30 bosons on Haldane's sphere at 2l = 9 with Gaussian repulsion

N = 30 bosons share the 10 orbitals of one Landau level on a sphere, a finite shell with l = 9/2. That is one flux quantum above the value 2l = (1/3) N − 2 of the Read–Rezayi ν = 3 state. With n_m the number of pairs of angular momentum 2l − m (m even), and Haldane's pseudopotentials V_m as coefficients,
H = 0.382 n₀ + 0.058 n₂ + 0.01 n₄ + 0.002 n₆ + 0.001 n₈.
These are the rounded values for exp(−r²/2) in the n = 0 Landau level, with r the chord in magnetic lengths ℓ and radius √(9/2). There is no neutralizing background. Bound the ground-state energy E.

Bounds are rounded outwards (lower ones down, upper ones up), and the certificate's constant down. Gaps come from the printed numbers.

The 5 numbers n_m ≥ 0 sum to 435. Spread evenly over the pair states they give 65.29, the mean energy of all 2.1×10⁸ states. The occupations 4 0 0 14 0 0 0 0 12 0 of the L_z orbitals give E ≤ 47.54. An unrestricted condensate (70 ms) gives E ≤ 48.94. Gaps to the best upper bound are given as shares of the 17.75 gained below that mean.

Minimizing ⟨H⟩ over mean n_m, under conditions that every state obeys, bounds E from below. The rank-k density multipole has the square G_k = 30 + 2 Σ R_k(m) n_m ≥ 0, where the 6j symbol in R_k(m) = 10(−1)^m{9/2 9/2 9−m; 9/2 9/2 k} makes it a polynomial in x = (9 − m)(10 − m)/49.5 − 1: R₁ = x, R₂ = (99 x² + 2 x − 33)/64.
With G₁ alone, the minimum 18.63 has n₂ ≈ 297.69 and n₄ ≈ 137.31, where R₁ ≈ 0.131, −0.394 and G₁ = 0. Dually, with rounded multipliers, every V_m ≥ 0.0459 + 0.0914 R₁, and Σ R_k n_m ≥ −15, so E ≥ 435·0.0459 − 15·0.0914 ≥ 18.59.
With G₁ and G₂ alone, the minimum 37.59 has n₀ ≈ 55.99, n₂ ≈ 277.65 and n₈ ≈ 101.36, where R₂ ≈ 0.545, −0.485, 0.879 and G₁ = G₂ = 0. Dually, again with rounded multipliers, every V_m ≥ 0.1000 + 0.2429 R₁ + 0.1525 R₂, so E ≥ 435·0.1000 − 15·0.3954 ≥ 37.56.
With G₁, …, G₃ alone, the minimum 42.54 has n₀ ≈ 78.38, n₂ ≈ 210.86, n₄ = 129/13 and n₆ ≈ 135.84, where R₃ ≈ 0.294, −0.261, 0.451, 0.092 and G₁ = G₂ = G₃ = 0.
Each row gives the bound, and the multipole that its minimum violates most, both from unrounded n_m.
conditions | E ≥ | gap | worst multipole | time
G_k, k ≤ 1 | 18.63 | 163% | G₂ = −338 | <1 ms
G_k, k ≤ 2 | 37.59 | 56% | G₃ = −236 | <1 ms
G_k, k ≤ 3 | 42.54 | 28% | all ≥ 0 | <1 ms
Onsager's choice, subtracting the potential's own multipole expansion, gives 41.78 (gap 32%).

A rounded certificate for the full linear program subtracts
0.1083 G₁ + 0.0707 G₂ + 0.0267 G₃
from H, leaving the constant −6.17100 and pair energies ≥ 0.11188. So E ≥ 435·0.11188 − 6.17100 ≥ 42.49. The best trial state's excess of 5.05 over that sits, by unrounded values, in G₁ (43%), G₂ (36%) and G₃ (19%), with the other 2% in smaller terms. The unrounded certificate, which isn't printed, proves the stronger 42.54.

In all, 42.54 ≤ E ≤ 47.54, with the lower bound from the unrounded certificate.

The mean n_m at each optimum, and the structure factor from all the unrounded n_m (uncertified):
m | x | spread evenly | linear program | best trial
0 | 0.82 | 150.27 | 78.38 | 95.06
2 | 0.13 | 118.64 | 210.86 | 183.23
4 | −0.39 | 87.00 | 9.92 | 35.41
6 | −0.76 | 55.36 | 135.84 | 116.06
8 | −0.96 | 23.73 | 0 | 5.24
G_k/30 for k = 1, …, 9, linear program: 0, 0, 0, 1.61, 11.20, 3.49, 0.41, 5.89, 3.71.
Best trial: 0.66, 0.86, 1.19, 1.98, 9.04, 3.48, 1.36, 5.45, 3.68.

Adding ⟨H⟩ ≤ 47.54 and extremizing each quantity proves that every ground state has 78.38 ≤ ⟨n₀⟩ ≤ 104.38, 99.92 ≤ ⟨n₂⟩ ≤ 215.61, ⟨G₅⟩ ≤ 345.69 and G₁ ≤ 46.2. As L(L + 1) = 24.75 G₁, its angular momentum is L ≤ 33, out of a possible 135.